Charge transfer with three strictly correlated electrons on 6 sites of a triangular lattice

A finite lattice model has three electrons, at most one per site. Along two unit vectors at 60°, the sites are A (3,0), B (2,1), C (3,1), D (0,2), E (1,2), F (2,2):

      A
     B C
  D E F

The Coulomb pair energy 120/r is rounded to w = 120, 69, 60, 45 at squared distances r² = 1, 3, 4, 7. For 0 ≤ x ≤ 0.7 the mean occupations are ρ = A 0.3, B 1 − x, C 0.3 + x, D x, E 0.8 − x, F 0.6. A plan is a mixture of configurations (lists of occupied sites) with these means, and V(x) is the least mean repulsion of any plan.

The pair energies are
    B   C  D   E   F
A 120 120 45  60  69
B     120 69 120 120
C         45  69 120
D            120  60
E                120

Lower bounds. For a potential u on the sites, let c be the least of repulsion minus summed u over the 20 configurations. Averaging over a plan gives V(x) ≥ c + Σ u_i ρ_i(x), a line of slope u_C + u_D − u_B − u_E. Each u below is optimal at the stated x, and a configuration that attains c is in brackets.
1. At x = 0, u = (60, 171, 69, 0, 111, 120) has c = 300 − 342 = −42 (ABE) and Σuρ = 370.5 − 213x, so V ≥ 328.5 − 213x.
2. At x = 0.7, u = (84, 135, 135, 0, 66, 126) has c = 309 − 345 = −36 (ABF) and Σuρ = 329.1 − 66x, so V ≥ 293.1 − 66x.
3. Lines 1 and 2 cross at x ≈ 0.24, where u = (60, 135, 111, 0, 75, 126) has c = 309 − 321 = −12 (ABF) and Σuρ = 321.9 − 99x, so V ≥ 309.9 − 99x.
4. Lines 1 and 3 cross at x ≈ 0.16, where u = (60, 171, 111, 0, 111, 162) has c = 309 − 393 = −84 (ABF) and Σuρ = 408.3 − 171x, so V ≥ 324.3 − 171x.
5. Lines 2 and 3 cross at x ≈ 0.51, where u = (75, 135, 126, 0, 75, 126) has c = 309 − 336 = −27 (ABF) and Σuρ = 330.9 − 84x, so V ≥ 303.9 − 84x.

Upper bounds. At both ends, and wherever the highest line changes, a plan attains it:
x = 0: 0.4 BEF + 0.3 BCE + 0.2 ABF + 0.1 ABE costs 0.4·360 + 0.3·309 + 0.2·309 + 0.1·300 = 328.5.
Lines 1 and 4, x = 4.2/42 = 0.1: 0.4 BCE + 0.2 ABF + 0.2 BEF + 0.1 AEF + 0.1 BDF costs 0.4·309 + 0.2·309 + 0.2·360 + 0.1·249 + 0.1·249 = 307.2.
Lines 4 and 3, x = 14.4/72 = 0.2: 0.4 BCE + 0.2 AEF + 0.2 BDF + 0.1 ABF + 0.1 BCF costs 0.4·309 + 0.2·249 + 0.2·249 + 0.1·309 + 0.1·360 = 290.1.
Lines 3 and 5, x = 6/15 = 0.4: 0.4 BCE + 0.3 CDF + 0.2 ABF + 0.1 ADF costs 0.4·309 + 0.3·225 + 0.2·309 + 0.1·174 = 270.3.
Lines 5 and 2, x = 10.8/18 = 0.6: 0.4 CDF + 0.2 ACE + 0.2 BCD + 0.1 ABF + 0.1 BCF costs 0.4·225 + 0.2·249 + 0.2·234 + 0.1·309 + 0.1·360 = 253.5.
x = 0.7: 0.4 CDF + 0.3 BCD + 0.2 ACF + 0.1 ACE costs 0.4·225 + 0.3·234 + 0.2·309 + 0.1·249 = 246.9.
Mixing neighbouring plans attains it in between, so V is exact throughout. Its greatest sag below its end-to-end chord is 15.09, and relative to that the largest gap was 59% with 2 lines, 18% with 3 and 11% with 4.

At a kink two potentials are optimal, so their difference stops a combination of counts n from fluctuating:
x | slope | in every optimal plan
0.1 | −213 → −171 | n(CF) = 1
0.2 | −171 → −99 | n(ACD) = 1
0.4 | −99 → −84 | n(AC) = 1
0.6 | −84 → −66 | n(AC) − n(E) = 1
For any bias b between −171 and −99, V(x) − bx is least at x = 0.2.